A lower bound worked in full for uracil (C₄H₄N₂O₂) with C4–O2 at 1.7 Å, (4e, 4o)

The model geometry is planar Cs, with these bond lengths in Å: C1–O1 1.21; C1–C2 1.45; C1–N2 1.40; C2–C3 1.34; C3–N1 1.36; C4–N1 1.38; C4–O2 1.20; C4–N2 1.37; C2–H1 1.08; C3–H2 1.08; N1–H3 1.01; N2–H4 1.01. Angles: N2–C1–C2 113°, O1–C1–C2 126°, C3–C2–C1 120°, C4–N2–C1 128°, O2–C4–N2 124°, H1–C2–C1 118°, H4–N2–C1 116°, H2–C3–C2 122°, H3–N1–C3 121°. From there C4–O2 is set to 1.7 Å, the pieces moving rigidly. H is the Coulomb Hamiltonian of 4 electrons in the 4 natural orbitals of a ¹A′ CASSCF/6-31G solution, with 27 inner orbitals (23 a′, 4 a″) kept full.

Orbitals (Cs labels; main atomic weights):
1 (a″): π(C4–O2); O2 2p 81%, C4 2p 18%
2 (a′): σ(C4–O2); O2 2p 49%, C4 2p 32%
3 (a′): σ*(C4–O2); O2 2p 50%, C4 2p 25%
4 (a″): π*(C–N, C–O); C4 2p 56%, O2 2p 18%

With E_pq = Σ_σ a†_pσ a_qσ, and leaving out the constant energy of the nuclei and inner orbitals, H = Σ h_pq E_pq + ½ Σ (pq|rs)(E_pq E_rs − δ_qr E_ps). The integrals below, rounded to whole millihartrees (mEh), define this finite model, whose lower bounds say nothing about the continuum. Those not related to them by permutation symmetry are zero.
h₁₁ = −1977, h₂₂ = −2092, h₃₃ = −1782, h₄₄ = −1411, h₁₄ = 335, h₂₃ = −242
(11|11) = 601, (22|22) = 574, (33|33) = 670, (44|44) = 454, (11|22) = 498, (11|33) = 558, (11|44) = 446, (22|33) = 598, (22|44) = 452, (33|44) = 485
(12|12) = 27, (13|13) = 26, (14|14) = 152, (23|23) = 206, (24|24) = 28, (34|34) = 32
(11|14) = −171, (11|23) = 127, (12|13) = 8, (12|24) = 8, (12|34) = −25, (13|24) = −18, (13|34) = −4, (14|22) = −60, (14|23) = −143, (14|33) = −108, (14|44) = −33, (22|23) = 15, (23|33) = 71, (23|44) = −11, (24|34) = −16

Enclose its lowest singlet energy E by a trial state and a certificate short enough to check.

Energy bounds are rounded outwards (lower ones down, upper ones up), and floors on eigenvalues and the certificate's constant are rounded down. Gaps come from the printed energies.

The determinant Φ with occupations |2200⟩ has E₀ = 2h₁₁ + 2h₂₂ + (11|11) + (22|22) + 4(11|22) − 2(12|12) = −5025. These orthogonal functions have its spin:
E₃₂E₄₁Φ, with squared norm 4 and coupling to Φ −2(13|24) + 4(14|23) = −536
E₃₂²Φ/2, with coupling to Φ (23|23) = 206, lies −2h₂₂ + 2h₃₃ − (22|22) + (33|33) − 4(11|22) + 4(11|33) + 2(12|12) − 2(13|13) = 958 above it
E₄₁²Φ/2, with coupling to Φ (14|14) = 152
E₃₁²E₄₂²Φ/4, with coupling to Φ 0
On Φ and these, H − E₀ has the lower triangle [0; −536, 4406; 206, −522, 958; 152, −522, 0, 799; 0, −536, 152, 206, 1639]. The coefficients 1, 0.09, −0.16, −0.13, 0.06 give E ≤ −5025 − 106.9755/1.0785 ≤ −5124.18. Full CI, which is numerically exact, gives E ≤ −5132.189, so the correlation energy E₀ − E is 107.189 mEh.

On 4 electrons, H is a sum over pairs of K = (h + h′)/3 + v, where h and h′ act on the pair's two electrons and v is their repulsion. A singlet has on average 3 singlet and 3 triplet pairs. Each costs at least K's lowest eigenvalue for its spin (the D condition). The normalized pair 11 has 2×(−1977)/3 + 601 = −717.0, and 12 has (−1977 − 2092)/3 + 498 ± 27. Here are K's blocks, as rounded lower triangles, each with a floor on its eigenvalues that was proved by exact elimination.
Singlet 11, 14, 22, 23, 33, 44: [−717.0; −83.9, −531.3; 27.0, 11.3, −820.7; 11.3, −43.0, −92.9, −487.3; 26.0, −5.7, 206.0, −13.7, −518.0; 152.0, 111.3, 28.0, −22.6, 32.0, −486.7] ≥ −939.7
Singlet 12, 13, 24, 34: [−831.3; 54.3, −669.0; 59.7, −168.0, −687.7; −161.0, −0.3, −107.7, −547.3] ≥ −932.4
Triplet 12, 13, 24, 34: [−885.3; 38.3, −721.0; −43.7, 118.0, −743.7; 125.0, −7.7, −75.7, −611.3] ≥ −949.4
Triplet 14, 23: [−835.3; −7.0, −899.3] ≥ −900.1
So E ≥ −3×939.7 − 3×949.4 = −5667.3, a gap of 499% of the correlation energy.

Holes give the Q condition. The full shell has the Fock elements F₁₁ = −1977 + 601 + 2×498 − 27 + 2×558 − 26 + 2×446 − 152 = 1423, F₂₂ = −2092 + 574 + 2×498 − 27 + 2×598 − 206 + 2×452 − 28 = 1317, F₃₃ = −1782 + 670 + 2×558 − 26 + 2×598 − 206 + 2×485 − 32 = 1906, F₄₄ = −1411 + 454 + 2×446 − 152 + 2×452 − 28 + 2×485 − 32 = 1597, F₁₄ = −209 and F₂₃ = 84, and the energy tr(h + F) = −1019. Its 4 holes have −F for h and the same repulsion, and form 3 singlet and 3 triplet pairs.
Singlet 11, 14, 22, 23, 33, 44: [−347.7; −143.3, −408.7; 27.0, 11.3, −304.0; 11.3, −43.0, −18.4, −270.3; 26.0, −5.7, 206.0, 60.8, −600.7; 152.0, 51.9, 28.0, −22.6, 32.0, −610.7] ≥ −731.0
Singlet 12, 13, 24, 34: [−388.3; 107.0, −525.7; 17.7, −168.0, −491.3; −161.0, −42.3, −55.0, −650.7] ≥ −743.1
Triplet 12, 13, 24, 34: [−442.3; 91.0, −577.7; −1.7, 118.0, −547.3; 125.0, 34.3, −23.0, −714.7] ≥ −766.5
Triplet 14, 23: [−712.7; −7.0, −682.3] ≥ −714.3
So E ≥ −1019 − 3×743.1 − 3×766.5 = −5547.8, a gap of 388%.

Subtracting squares first does better. Let γ_pq = ⟨E_pq⟩ and Γ_pq,rs = Σ_στ ⟨a†_pσ a†_qτ a_sτ a_rσ⟩ = Γ_qp,sr = Γ_rs,pq in a real state, so that ⟨H⟩ = Σ h_pq γ_pq + ½ Σ (pr|qs) Γ_pq,rs. ‖B‖² is ⟨B†B⟩ summed over any spin components, P†_pq = a†_p↑a†_q↓ + a†_q↑a†_p↓ (one term if p = q), T†_pq creates a normalized triplet pair, and σ_pq = a†_p σ a_q with Pauli's matrices.
s₁ = ‖E₂₃ − 0.86E₁₄ − 0.38E₄₁ + 0.35E₃₂‖² = 0.1444γ₁₁ + 0.1225γ₂₂ + γ₃₃ + 0.7396γ₄₄ + 0.884Γ₁₄,₄₁ + 1.1225Γ₂₃,₃₂ + 0.6536Γ₁₁,₄₄ − 1.362Γ₁₂,₄₃ − 1.986Γ₁₃,₄₂ + 0.7Γ₂₂,₃₃
s₂ = ‖T†₂₃‖² = 3 − 1.5γ₂₂ − 1.5γ₃₃ + 0.5Γ₂₃,₂₃ − 0.5Γ₂₃,₃₂
s₃ = ‖P†₁₁ − 0.37P†₁₄ + 0.16P†₄₄ + 0.05P†₃₃‖² = 1.3019 − 1.1369γ₁₁ − 0.0025γ₃₃ − 0.1625γ₄₄ + 0.8584γ₁₄ + 0.5Γ₁₁,₁₁ + 0.1369Γ₁₄,₁₄ + 0.1369Γ₁₄,₄₁ + 0.00125Γ₃₃,₃₃ + 0.0128Γ₄₄,₄₄ − 0.74Γ₁₁,₁₄ + 0.05Γ₁₁,₃₃ + 0.16Γ₁₁,₄₄ − 0.037Γ₁₄,₃₃ − 0.1184Γ₁₄,₄₄ + 0.008Γ₃₃,₄₄
s₄ = ‖P†₁₂ + 0.62P†₂₄ + 0.53P†₁₃ − 0.2P†₃₄‖² = 3.4106 − 1.2809γ₁₁ − 1.3844γ₂₂ − 0.3209γ₃₃ − 0.4244γ₄₄ − 1.028γ₁₄ − 0.812γ₂₃ + Γ₁₂,₁₂ + Γ₁₂,₂₁ + 0.2809Γ₁₃,₁₃ + 0.2809Γ₁₃,₃₁ + 0.3844Γ₂₄,₂₄ + 0.3844Γ₂₄,₄₂ + 0.04Γ₃₄,₃₄ + 0.04Γ₃₄,₄₃ + 1.06Γ₁₂,₁₃ + 1.24Γ₁₂,₂₄ + 1.06Γ₁₂,₃₁ − 0.4Γ₁₂,₃₄ + 1.24Γ₁₂,₄₂ − 0.4Γ₁₂,₄₃ + 0.6572Γ₁₃,₂₄ − 0.212Γ₁₃,₃₄ + 0.6572Γ₁₃,₄₂ − 0.212Γ₁₃,₄₃ − 0.248Γ₂₄,₃₄ − 0.248Γ₂₄,₄₃
s₅ = ‖P†₂₂ + 0.29P†₁₁ + 0.21P†₃₃ + 0.14P†₄₄‖² = 1.1478 − 0.0841γ₁₁ − γ₂₂ − 0.0441γ₃₃ − 0.0196γ₄₄ + 0.04205Γ₁₁,₁₁ + 0.5Γ₂₂,₂₂ + 0.02205Γ₃₃,₃₃ + 0.0098Γ₄₄,₄₄ + 0.29Γ₁₁,₂₂ + 0.0609Γ₁₁,₃₃ + 0.0406Γ₁₁,₄₄ + 0.21Γ₂₂,₃₃ + 0.14Γ₂₂,₄₄ + 0.0294Γ₃₃,₄₄
s₆ = ‖σ₁₁ + 0.82σ₁₄ + 0.79σ₂₂ + 0.72σ₂₃‖² = 3γ₁₁ + 1.8723γ₂₂ + 1.5552γ₃₃ + 2.0172γ₄₄ + 4.92γ₁₄ + 3.4128γ₂₃ − 3Γ₁₁,₁₁ − 1.58Γ₁₂,₁₂ − 3.16Γ₁₂,₂₁ − 1.3448Γ₁₄,₁₄ − 0.6724Γ₁₄,₄₁ − 1.8723Γ₂₂,₂₂ − 1.0368Γ₂₃,₂₃ − 0.5184Γ₂₃,₃₂ − 4.92Γ₁₁,₁₄ − 1.44Γ₁₂,₁₃ − 2.5912Γ₁₂,₂₄ − 2.88Γ₁₂,₃₁ − 1.2956Γ₁₂,₄₂ − 2.3616Γ₁₃,₂₄ − 1.1808Γ₁₃,₄₂ − 3.4128Γ₂₂,₂₃
s₇ = ‖E₂₃ + 0.77E₁₁ − 0.73E₂₂ + 0.25E₃₂‖² = 0.5929γ₁₁ + 0.5954γ₂₂ + γ₃₃ − 1.46γ₂₃ + 0.5929Γ₁₁,₁₁ − 1.1242Γ₁₂,₁₂ + 0.5329Γ₂₂,₂₂ + 1.0625Γ₂₃,₃₂ + 1.925Γ₁₂,₁₃ − 1.825Γ₂₂,₂₃ + 0.5Γ₂₂,₃₃
s₈ = ‖E₂₃ − 0.42E₄₄ − 0.21E₄₁ + 0.2E₃₂‖² = 0.0441γ₁₁ + 0.04γ₂₂ + γ₃₃ + 0.1764γ₄₄ + 0.1764γ₁₄ + 0.0441Γ₁₄,₄₁ + 1.04Γ₂₃,₃₂ + 0.1764Γ₄₄,₄₄ − 0.42Γ₁₂,₄₃ − 0.084Γ₁₃,₄₂ + 0.1764Γ₁₄,₄₄ + 0.4Γ₂₂,₃₃ − 1.008Γ₂₄,₃₄
s₉ = ‖E₂₁ − 0.99E₃₄ − 0.48E₂₄‖² = γ₁₁ + 1.2105γ₄₄ − 0.96γ₁₄ + Γ₁₂,₂₁ + 0.2304Γ₂₄,₄₂ + 0.9801Γ₃₄,₄₃ − 0.96Γ₁₂,₂₄ − 1.98Γ₁₃,₂₄ + 0.9504Γ₂₄,₄₃
s₁₀ = ‖E₁₃ − 0.58E₂₄ + 0.25E₂₁ − 0.2E₁₂‖² = 0.0625γ₁₁ + 0.04γ₂₂ + γ₃₃ + 0.3364γ₄₄ − 0.29γ₁₄ − 0.4γ₂₃ + 0.1025Γ₁₂,₂₁ + Γ₁₃,₃₁ + 0.3364Γ₂₄,₄₂ − 0.1Γ₁₁,₂₂ + 0.5Γ₁₁,₂₃ − 0.29Γ₁₂,₂₄ − 0.4Γ₁₂,₃₁ + 0.232Γ₁₄,₂₂ − 1.16Γ₁₄,₃₂

In ⟨H⟩ − 157.2s₁ − 84.3s₂ − 152.6s₃ − 59s₄ − 93s₅ − 11s₆ − 37s₇ − 80s₈ − 27s₉ − 37s₁₀, these coefficients change:
constant: −3×84.3 − 1.3019×152.6 − 3.4106×59 − 1.1478×93 ≥ −759.55
γ₁₁: −1977 − 0.1444×157.2 + 1.1369×152.6 + 1.2809×59 + 0.0841×93 − 3×11 − 0.5929×37 − 0.0441×80 − 27 − 0.0625×37 ≈ −1830.59
γ₂₂: −2092 − 0.1225×157.2 + 1.5×84.3 + 1.3844×59 + 93 − 1.8723×11 − 0.5954×37 − 0.04×80 − 0.04×37 ≈ −1857.43
γ₃₃: −1782 − 157.2 + 1.5×84.3 + 0.0025×152.6 + 0.3209×59 + 0.0441×93 − 1.5552×11 − 37 − 80 − 37 ≈ −1960.44
γ₄₄: −1411 − 0.7396×157.2 + 0.1625×152.6 + 0.4244×59 + 0.0196×93 − 2.0172×11 − 0.1764×80 − 1.2105×27 − 0.3364×37 ≈ −1557.04
γ₁₄: 670 − 0.8584×152.6 + 1.028×59 − 4.92×11 − 0.1764×80 + 0.96×27 + 0.29×37 ≈ 568.08
γ₂₃: −484 + 0.812×59 − 3.4128×11 + 1.46×37 + 0.4×37 ≈ −404.81
Γ₁₁,₁₁: 300.5 − 0.5×152.6 − 0.04205×93 + 3×11 − 0.5929×37 ≈ 231.35
Γ₁₂,₁₂: 498 − 59 + 1.58×11 + 1.1242×37 ≈ 497.98
Γ₁₂,₂₁: 27 − 59 + 3.16×11 − 27 − 0.1025×37 ≈ −28.03
Γ₁₃,₁₃: 558 − 0.2809×59 ≈ 541.43
Γ₁₃,₃₁: 26 − 0.2809×59 − 37 ≈ −27.57
Γ₁₄,₁₄: 446 − 0.1369×152.6 + 1.3448×11 ≈ 439.9
Γ₁₄,₄₁: 152 − 0.884×157.2 − 0.1369×152.6 + 0.6724×11 − 0.0441×80 ≈ −3.99
Γ₂₂,₂₂: 287 − 0.5×93 + 1.8723×11 − 0.5329×37 ≈ 241.38
Γ₂₃,₂₃: 598 − 0.5×84.3 + 1.0368×11 ≈ 567.25
Γ₂₃,₃₂: 206 − 1.1225×157.2 + 0.5×84.3 + 0.5184×11 − 1.0625×37 − 1.04×80 ≈ −45.12
Γ₂₄,₂₄: 452 − 0.3844×59 ≈ 429.32
Γ₂₄,₄₂: 28 − 0.3844×59 − 0.2304×27 − 0.3364×37 ≈ −13.35
Γ₃₃,₃₃: 335 − 0.00125×152.6 − 0.02205×93 ≈ 332.76
Γ₃₄,₃₄: 485 − 0.04×59 = 482.64
Γ₃₄,₄₃: 32 − 0.04×59 − 0.9801×27 ≈ 3.18
Γ₄₄,₄₄: 227 − 0.0128×152.6 − 0.0098×93 − 0.1764×80 ≈ 210.02
Γ₁₁,₁₄: −342 + 0.74×152.6 + 4.92×11 ≈ −174.96
Γ₁₁,₂₂: 27 − 0.29×93 + 0.1×37 = 3.73
Γ₁₁,₂₃: 16 − 0.5×37 = −2.5
Γ₁₁,₃₃: 26 − 0.05×152.6 − 0.0609×93 ≈ 12.71
Γ₁₁,₄₄: 152 − 0.6536×157.2 − 0.16×152.6 − 0.0406×93 ≈ 21.06
Γ₁₂,₁₃: 254 − 1.06×59 + 1.44×11 − 1.925×37 ≈ 136.08
Γ₁₂,₂₄: 16 − 1.24×59 + 2.5912×11 + 0.96×27 + 0.29×37 ≈ 7.99
Γ₁₂,₃₁: 16 − 1.06×59 + 2.88×11 + 0.4×37 = −0.06
Γ₁₂,₃₄: −36 + 0.4×59 = −12.4
Γ₁₂,₄₂: −120 − 1.24×59 + 1.2956×11 ≈ −178.91
Γ₁₂,₄₃: −286 + 1.362×157.2 + 0.4×59 + 0.42×80 ≈ −14.69
Γ₁₃,₂₄: −50 − 0.6572×59 + 2.3616×11 + 1.98×27 ≈ −9.34
Γ₁₃,₃₄: −8 + 0.212×59 ≈ 4.51
Γ₁₃,₄₂: −286 + 1.986×157.2 − 0.6572×59 + 1.1808×11 + 0.084×80 ≈ 7.13
Γ₁₃,₄₃: −216 + 0.212×59 ≈ −203.49
Γ₁₄,₂₂: 16 − 0.232×37 ≈ 7.42
Γ₁₄,₃₂: −36 + 1.16×37 = 6.92
Γ₁₄,₃₃: −8 + 0.037×152.6 ≈ −2.35
Γ₁₄,₄₄: −66 + 0.1184×152.6 − 0.1764×80 ≈ −62.04
Γ₂₂,₂₃: 30 + 3.4128×11 + 1.825×37 ≈ 135.07
Γ₂₂,₃₃: 206 − 0.7×157.2 − 0.21×93 − 0.5×37 − 0.4×80 = 25.93
Γ₂₂,₄₄: 28 − 0.14×93 = 14.98
Γ₂₄,₃₄: −22 + 0.248×59 + 1.008×80 ≈ 73.27
Γ₂₄,₄₃: −32 + 0.248×59 − 0.9504×27 ≈ −43.03
Γ₃₃,₄₄: 32 − 0.008×152.6 − 0.0294×93 ≈ 28.05
Sharing each, unrounded, among its equal moments gives new integrals, and a new K.
Singlet 11, 14, 22, 23, 33, 44: [−757.69; 10.18, −693.30; 3.73, 5.24, −755.53; −1.77, −21.54, 0.09, −750.49; 12.71, −1.66, 25.93, 4.99, −641.44; 21.06, 90.03, 14.98, −22.63, 28.05, −617.98] ≥ −761.94
Singlet 12, 13, 24, 34: [−759.40; 0.54, −749.82; 9.22, −1.10, −722.18; −13.55, −4.81, −52.35, −686.68] ≥ −761.92
Triplet 12, 13, 24, 34: [−703.33; 0.60, −694.68; −1.23, −8.24, −695.49; 1.15, 9.32, −9.32, −693.03] ≥ −703.88
Triplet 14, 23: [−685.32; −28.46, −660.25] ≥ −703.89
So E ≥ −759.55 − 3×761.94 − 3×703.89 = −5157.04, a gap of 23%, and with the short trial state −5157.04 ≤ E ≤ −5124.18.

What each square buys, with the weights optimized afresh each time:
square | E ≥ with those up to it | E ≥ with all but it
s₁ | −5489 | −5461
s₂ | −5427 | −5235.4
s₃ | −5371 | −5263.1
s₄ | −5313.5 | −5256.3
s₅ | −5280.0 | −5203.0
s₆ | −5250.0 | −5240.7
s₇ | −5217.3 | −5237.6
s₈ | −5193.5 | −5202.1
s₉ | −5173.5 | −5192.7
s₁₀ | −5155.1 | −5173.5

A semidefinite program over all squares of aa, a†a† and a†a (DQG) certifies −5138.29 (a gap of 5.7%, in 0.02 s). Adding T1 and T2′, the sums of two squares of cubic operators whose three-electron terms cancel, gives −5133.400 (a gap of 1.1%, in 0.05 s).